Two electrons in an oblate quantum dot

Two electrons in a trap with frequencies 1, 1 and 1.8 have the relative Hamiltonian H = p² + ¼[x² + y² + 3.24z²] + λ/r on ℝ³, in oscillator units, with λ = 4. E₁ ≤ E₂ ≤ … are its singlet levels that are even in z, with angular momentum 0 about that axis.

Bounds, including ρ, are rounded outwards (lower ones down, upper ones up). Gaps come from the printed numbers.

At λ = 0, the levels 1.8(i + ½) + (j + 1), with i even and j = 0, 2, …, begin with 1.9 at (0, 0), 3.9 at (0, 2), 5.5 at (2, 0), 5.9 at (0, 4), 7.5 at (2, 2) and 7.9 at (0, 6). The tangent 4/r ≥ 6/2.19 − 2r²/2.19³ takes 0.7617 off each squared trap frequency, leaving modes 1.5743 and 0.4882. So E₁ ≥ 4.015 from 2.7397 + 0.5 × 1.5743 + 1 × 0.4882 and E₂ ≥ 4.991 from 2.7397 + 0.5 × 1.5743 + 3 × 0.4882.

Trial functions are rᵏ Y(l, m = 0) exp(−0.325r²), with θ the angle from the z axis and |l| ≤ k ≤ D. H sends rᵏ to [l(l + 1) − k(k + 1)]rᵏ⁻² + λrᵏ⁻¹ + (1.3k + 1.95)rᵏ + (−0.1725 + 0.56 cos²θ)rᵏ⁺², and between l = 0, 2 and 4, cos²θ has diagonal 1/3, 11/21, 39/77 and couplings √(4/45) and √(16/245).

Levels rise with λ, and if Eₙ₊₁ ≥ ρ, a state with mean η < ρ and variance σ² proves Eₙ ≥ η − σ²/(ρ − η). So start from E₆ ≥ 7.9, and raise λ while the Ritz value of E₅ (D = 28) stays under that.
λ | Ritz values just below η | η − σ²/(ρ − η) | from here on
0.8 | 2.55, 4.39, 5.95, 6.33 | 7.8506 − (2.4×10⁻¹⁵)/(7.9 − 7.8506) | E₅ ≥ 7.85
3.6 | 4.31, 5.93, 7.29 | 7.7900 − (6.8×10⁻¹⁵)/(7.85 − 7.7900) | E₄ ≥ 7.789

At λ = 4, take ρ = 7.789. On the lowest three Ritz vectors, each negative eigenvalue μ of H − ρ against (H − ρ)² gives one of Lehmann's lower bounds ρ + 1/μ, from E₃ down. E₁'s gap is relative to its Coulomb shift 2.62.
D | functions | E₃ | E₂ | E₁ | σ² for E₁ | gap | time
4 | 9 | [6.24, 7.58] | [5.18, 6.22] | [4.504, 4.522] | 0.028 | 0.69% | 7 ms
6 | 16 | [7.11, 7.49] | [6.095, 6.137] | [4.51664, 4.51722] | 0.0017 | 0.022% | 10 ms
8 | 25 | [7.422, 7.470] | [6.1266, 6.1293] | [4.516998, 4.517025] | 8.4×10⁻⁵ | 0.0010% | 20 ms
12 | 49 | [7.46720, 7.46744] | [6.1288291, 6.1288369] | [4.517016587, 4.517016630] | 1.4×10⁻⁷ | 1.6×10⁻⁶% | 30 ms
For E₁ alone, ρ = 4.991 would have served too. E₁'s trial state has weights 0.8623, 0.1298, 0.0076, 0.0003 in l = 0, 2, 4, 6, and under 0.0001 in each other l.